19 spin-polarized electrons in a two-dimensional parabolic dot

N = 19 spin-polarized electrons have H = Σ½(pᵢ² + rᵢ²) + ΣV(rᵢⱼ) on ℝ², in oscillator units, with V = 1/r for each of 171 pair distances r. The ratio of the oscillator length to the effective Bohr radius is thus 1. E is the ground-state energy.

Bounds are rounded outwards (lower ones down, upper ones up). Gaps come from the printed numbers.

Filling shells gives 1 × 1 + 2 × 2 + 3 × 3 + 4 × 4 + 5 × 5 + 4 × 6 = 79 for V = 0, of which 78 is internal. Keeping fractions x of the internal kinetic energy and y of the trap leaves 78√(xy).

Tangent: convexity in r² gives 1/r ≥ 3/(2 × 3.45) − r²/(2 × 3.45³). Over 171 pairs that uses 19 × 1/3.45³ = 0.46270 of the trap, so E ≥ 1 + 78√0.53730 + 256.5/3.45, at least 132.52.

Pairs: give them 0.05 of the kinetic energy and 0.5 of the trap, as 0.1p²/19 + 0.5r²/38 + 1/r each. Its levels are certified to be at least 0.4610 in odd states. So E ≥ 1 + 78√(0.95 × 0.5) + 171 × 0.4610 ≥ 133.58. Giving them everything, as Hall and Post do, yields 115.24.

Onsager: centre a countercharge 19 on the centre of mass, ρ = 0, with surface density ∝ √(4.5² − ρ²). In the plane its potential is at least 14.25π(1 − ρ²/40.5)/4.5, and its self-energy is 108.3π/4.5. Spreading each electron on a sphere of radius 4.5/√57 costs at most √57/4.5. As field energy is positive, ΣV + 0.49128 × ½Σρᵢ² ≥ 1 × (113.411 − 31.877) up to rounding, so E ≥ 1 + 78√0.50872 + 81.534, at least 138.16.

From above, average the C(6, 4) determinants of least quanta at internal frequency Ω. By relative quanta q, with 1/r in units of √(πΩ/2):
q | pairs | ⟨1/r⟩ | product
1 | 3617/64 | 1/2 | 28.258
3 | 111/2 | 3/8 | 20.813
5 | 1191/32 | 5/16 | 11.631
7 | 35/2 | 35/128 | 4.785
9 | 273/64 | 63/256 | 1.050
The sum is 66.537, so the energy is 1 + 39(Ω + 1/Ω) + 83.392√Ω, and Ω = 0.66 gives E ≤ 153.58.

Relative to the shift 153.58 − 79, the gaps are 28% for the tangent, 27% for pairs and 21% for Onsager, so 138.16 ≤ E ≤ 153.58.

For other N:
N | free | tangent point | tangent bound | radius | Onsager | Ω | upper
9 | 26 | 2.85 | 39.49 | 3.85 | 38.41 | 0.72 | 44.07
18 | 73 | 3.4 | 121.50 | 4.45 | 126.06 | 0.66 | 140.44
20 | 85 | 3.5 | 143.78 | 4.55 | 150.61 | 0.65 | 167.06
38 | 222 | 4.15 | 406.33 | 5.35 | 449.15 | 0.6 | 486.55